Dicke model of 10 qubits

N = 10 qubits with Pauli matrices X, Y, Z couple to an untruncated mode through q = a + a† and y = ΣXᵢ/√N. In units of a's quantum,
H = a†a + 2ΣZᵢ + qy.
Enclose the ground energy E over all spin sectors, and ⟨q²⟩.

Bounds and percentage ranges are rounded outwards (lower ends down, upper ends up), and product states' energies are rounded up. Gaps and percentage errors come from the printed numbers.

With |A|² = A†A, a†a = |a − a†|²/4 + q²/4 − 1/2, so the commuting coordinates x = (q, y) have the potential xᵀKx/4, with K = [1, 2; 2, 0]. The qubits' splitting is Δ = 4. If their total spin were an oscillator (Holstein–Primakoff), the squared frequencies would be the eigenvalues of diag(1, 4)(K + diag(0, 4)), so z² − 17z = 0 and z ≈ 0, 17.0. The unrounded roots estimate E as (Σ√z − 5)/2 − 20 ≈ −20.4384. A product state with ⟨X⟩ = 0, and each mode in its best Gaussian state, gives E ≤ −20.000. Ritz's method on 891 permutation-symmetric states about it gives E ≤ −20.332, a gain of C ≈ 0.332.

From below, subtract |A|²/4 for one operator A on each mode and each qubit, as if the ground state were a Gaussian in x.
For a: A = (a − a†) + 0.43q + 0.48y. Its commutator leaves (0.43 − 1)/2 = −0.285.
For a qubit: A = −icY + 2.06(X − y/√10) + (0.9q + 2y)/√10. Its own X has the weight 2.06 + (2 − 2.06)/10 = 2.054, so c = 4/2.054 ≈ 1.94742 makes the commutator supply 2Z. In the sum over the group, Σ(X − y/√N)² = N − y² and its cross terms cancel, so the group costs 10(c² + 2.06²)/4 ≤ 20.091.
Let W's rows be the linear forms in x that end each A. What is left of K is
K + diag(0, 2.06²) − WᵀW = [0.0051, −0.0064; −0.0064, 0.0132].
That is positive semidefinite, with the nonzero pivots 0.0051, 0.0052, so E ≥ −0.285 − 20.091 = −20.376.

With more digits, and with parts of W left out:
restriction | lower bound | gap/C | time
no x in the mode's A (adiabatic) | −20.501 | 0.51 | 10 ms
W diagonal | −21.883 | 4.7 | 10 ms
no q in the qubits' A | −21.411 | 3.3 | 10 ms
no y in the mode's A | −20.415 | 0.25 | 10 ms
no restriction | −20.357 | 0.075 | 10 ms
The oscillator estimate is too low by 24% to 33% of C.

Re-optimized squares give H + 0.05q² ≥ −20.215 and H − 0.01q² ≥ −20.408. Subtracting E ≤ −20.332 and dividing shows 2.34 ≤ ⟨q²⟩ ≤ 7.6 in the ground state, where a's vacuum has 1.

With one thing changed, and C taken afresh in each row:
change | product state's ⟨X⟩ | its energy | oscillator estimate | E | gap/C
mode–qubit couplings × 0.25 | 0 | −20.0000000 | −20.0127341 | [−20.0127289, −20.0127231] | 4.6e-4
× 0.5 | 0 | −20.00000 | −20.05418 | [−20.05407, −20.05394] | 0.0024
× 0.75 | 0 | −20.0000 | −20.1393 | [−20.1384, −20.1372] | 0.0087
× 1.5 | 0.896 | −26.944 | unstable | [−27.313, −26.993] | 6.5
× 2 | 0.968 | −42.499 | unstable | [−42.799, −42.515] | 18
each N × 4 | 0 | −80.000 | −80.438 | [−80.387, −80.368] | 0.052
each N × 20 | 0 | −400.000 | −400.438 | [−400.408, −400.396] | 0.030